Building a superpotential for the soft-core Coulomb potential, one function at a time

In the continuum in three dimensions, H = −½∇² + V(r) in atomic units, with V(r) = −1/√(r² + 100). Bound the lowest level E with ℓ = 0 and with ℓ = 1 by factorizing H. Errors are relative to the binding energy.

Bounds are rounded outwards (lower ones down, upper ones up). Errors come from the printed numbers, unless stated otherwise.

For ℓ = 0 and any φ(r), let A = d/dr − 1/r + φ. On reduced radial functions H = ½A†A + L, where L = V + ½(φ′ + 2φ/r − φ²), so E ≥ inf L (Barta), as A†A ≥ 0. If the solution of Au = 0 has a finite norm and energy, it gives the upper bound ⟨L⟩. Maximizing inf L is a convex problem. Of 27 candidate terms, each step adds the one that does best and can be rounded and proved in interval arithmetic, with near ties going to the shorter formula. A few of the others, picked by rank, are compared with it, using unrounded and uncertified optima. The tables give each step's bounds, L at a few radii, and the time to round and prove the lower bound. Errors are measured from the middle of the node count's interval.

1. Alone, r/(400 + r²) leaves an error of 1.1%. Using r e^(−0.0025r²) instead would make it 1.5 times as large, and using r/√(100 + r²) instead would make it 1.6 times as large. With φ = 9.5r/(400 + r²), L = −1/√(100 + r²) + 14.25/(400 + r²) − 54.625r²/(400 + r²)² ≥ −0.06445, tightest at r ≈ 0 and 13. Here u = r (400 + r²)^(−4.75).
2. Adding r e^(−0.04r²) removes 70% of the error. That gain would be 92% as large with r e^(−0.05r), 82% with 1/(20 + r) and 64% with 1/r. With φ = 9.29r/(400 + r²) + 0.001r e^(−0.04r²), L = 0.0015e^(−0.04r²) − 0.00004r²e^(−0.04r²) − 1/√(100 + r²) − 0.0000005r²e^(−0.08r²) + 13.935/(400 + r²) − 0.00929r²e^(−0.04r²)/(400 + r²) − 52.44205r²/(400 + r²)² ≥ −0.06395, tightest at r ≈ 4.4 and 12. Here u = r (400 + r²)^(−4.645) exp(0.0125e^(−0.04r²)).
3. Adding r e^(−0.0025r²) removes 38% of the error. That gain would be 20% as large with r/√(400 + r²), under 1% with 1/√r and under 1% with a constant. With φ = 13r/(400 + r²) + 0.0012r e^(−0.04r²) − 0.00924r e^(−0.0025r²), φ′ = −13(20 + r)(r − 20)/(400 + r²)² + 0.000048(25 − 2r²)e^(−0.04r²) + 0.0000462(r² − 200)e^(−0.0025r²) and L ≥ −0.06387, tightest at r ≈ 4.9 and 14.
4. Adding r/√(100 + r²) removes 85% of the error. That gain would be 97% as large with r/(100 + r²). With φ = 11.6r/(400 + r²) + 0.0003r e^(−0.04r²) − 0.01094r e^(−0.0025r²) + 0.05841r/√(100 + r²), φ′ = −11.6(20 + r)(r − 20)/(400 + r²)² + 0.000012(25 − 2r²)e^(−0.04r²) + 0.0000547(r² − 200)e^(−0.0025r²) + 5.841/(100 + r²)^(3/2) and L ≥ −0.063759, tightest at r ≈ 4.3 and 11.
5. Adding r/√(400 + r²) removes 98% of the error. That gain would be 96% as large with r e^(−0.01r²). With φ = 2.7r/(400 + r²) − 0.000054r e^(−0.04r²) − 0.00237r e^(−0.0025r²) + 0.132421r/√(100 + r²) + 0.132145r/√(400 + r²), φ′ = −2.7(20 + r)(r − 20)/(400 + r²)² + 0.00000216(2r² − 25)e^(−0.04r²) + 0.00001185(r² − 200)e^(−0.0025r²) + 13.2421/(100 + r²)^(3/2) + 52.858/(400 + r²)^(3/2) and L ≥ −0.0637393, tightest at r ≈ 4.8, 8.8 and 16.

A validated node count gives −0.0637389182 < E < −0.0637389181.
step | lower | error | upper | error | L(1) | L(4.5) | L(7.9) | L(12) | L(20) | time
1 | −0.06445 | 1.1% | −0.063726 | 0.020% | −0.06431 | −0.06355 | −0.06360 | −0.06440 | −0.06105 | 30 ms
2 | −0.06395 | 0.33% | −0.063714 | 0.039% | −0.06370 | −0.06394 | −0.06382 | −0.06394 | −0.06008 | 0.1 s
3 | −0.06387 | 0.21% | −0.06373844 | 0.00075% | −0.06337 | −0.06385 | −0.06368 | −0.06380 | −0.06320 | 0.1 s
4 | −0.063759 | 0.032% | −0.063738895 | 0.000036% | −0.063707 | −0.063758 | −0.063737 | −0.063754 | −0.063617 | 0.2 s
5 | −0.0637393 | 0.00060% | −0.0637389165 | 2.6×10⁻⁶% | −0.06373732 | −0.06373927 | −0.06373927 | −0.06373923 | −0.06373536 | 0.3 s

Refitting without one term multiplies the final unrounded error by 14 (r/(400 + r²)), 6.5 (r e^(−0.04r²)), 12 (r e^(−0.0025r²)), 99 (r/√(100 + r²)) and 54 (r/√(400 + r²)). At step 4 the dual optimum (uncertified), the lowest-energy distribution that these terms can't rule out, puts probabilities 0.456, 0.527 and 0.017 at r ≈ 4.69, 11.0 and 25.2. Its ⟨r⟩ ≈ 8.36 and ⟨V⟩ ≈ −0.0774 compare with the true 8.33 and −0.0774.

For ℓ = 1, L = V + ½(φ′ + 4φ/r − φ²).

1. Alone, r/(400 + r²) leaves an error of 2.0%. Using r/√(100 + r²) instead would make it about the same, and using r e^(−0.05r) instead would make it 1.1 times as large. With φ = 8.46r/(400 + r²), L = −1/√(100 + r²) + 21.15/(400 + r²) − 44.2458r²/(400 + r²)² ≥ −0.04713, tightest at r ≈ 0 and 15. Here u = r² (400 + r²)^(−4.23).
2. Adding r e^(−0.04r²) removes 39% of the error. That gain would be 85% as large with e^(−0.2r). With φ = 8.14r/(400 + r²) + 0.002r e^(−0.04r²), L = 0.005e^(−0.04r²) − 0.00008r²e^(−0.04r²) − 1/√(100 + r²) − 0.000002r²e^(−0.08r²) + 20.35/(400 + r²) − 0.01628r²e^(−0.04r²)/(400 + r²) − 41.2698r²/(400 + r²)² ≥ −0.04677, tightest at r ≈ 6.6 and 13. Here u = r² (400 + r²)^(−4.07) exp(0.025e^(−0.04r²)).
3. Adding r e^(−0.0025r²) removes 70% of the error. That gain would be 61% as large with r e^(−0.02r). With φ = 11.6r/(400 + r²) + 0.002r e^(−0.04r²) − 0.00849r e^(−0.0025r²), φ′ = −11.6(20 + r)(r − 20)/(400 + r²)² + 0.00008(25 − 2r²)e^(−0.04r²) + 0.00004245(r² − 200)e^(−0.0025r²) and L ≥ −0.04637, tightest at r ≈ 6.4 and 17.

A validated node count gives −0.04619904 < E < −0.04619903.
step | lower | error | upper | error | L(4) | L(8) | L(12) | L(18) | L(30) | time
1 | −0.04713 | 2.0% | −0.046116 | 0.18% | −0.04610 | −0.04566 | −0.04667 | −0.04670 | −0.03892 | 30 ms
2 | −0.04677 | 1.2% | −0.04603 | 0.37% | −0.04612 | −0.04668 | −0.04673 | −0.04597 | −0.03795 | 80 ms
3 | −0.04637 | 0.37% | −0.0461973 | 0.0038% | −0.04577 | −0.04625 | −0.04614 | −0.04635 | −0.04472 | 0.2 s

At step 3 the dual optimum (uncertified), the lowest-energy distribution that these terms can't rule out, puts probabilities 0.396 and 0.604 at r ≈ 6.51 and 17.2. Its ⟨r⟩ ≈ 13.0 and ⟨V⟩ ≈ −0.0635 compare with the true 12.8 and −0.0635.

These factorizations alone put the excitation energy between 0.01736 and 0.01755.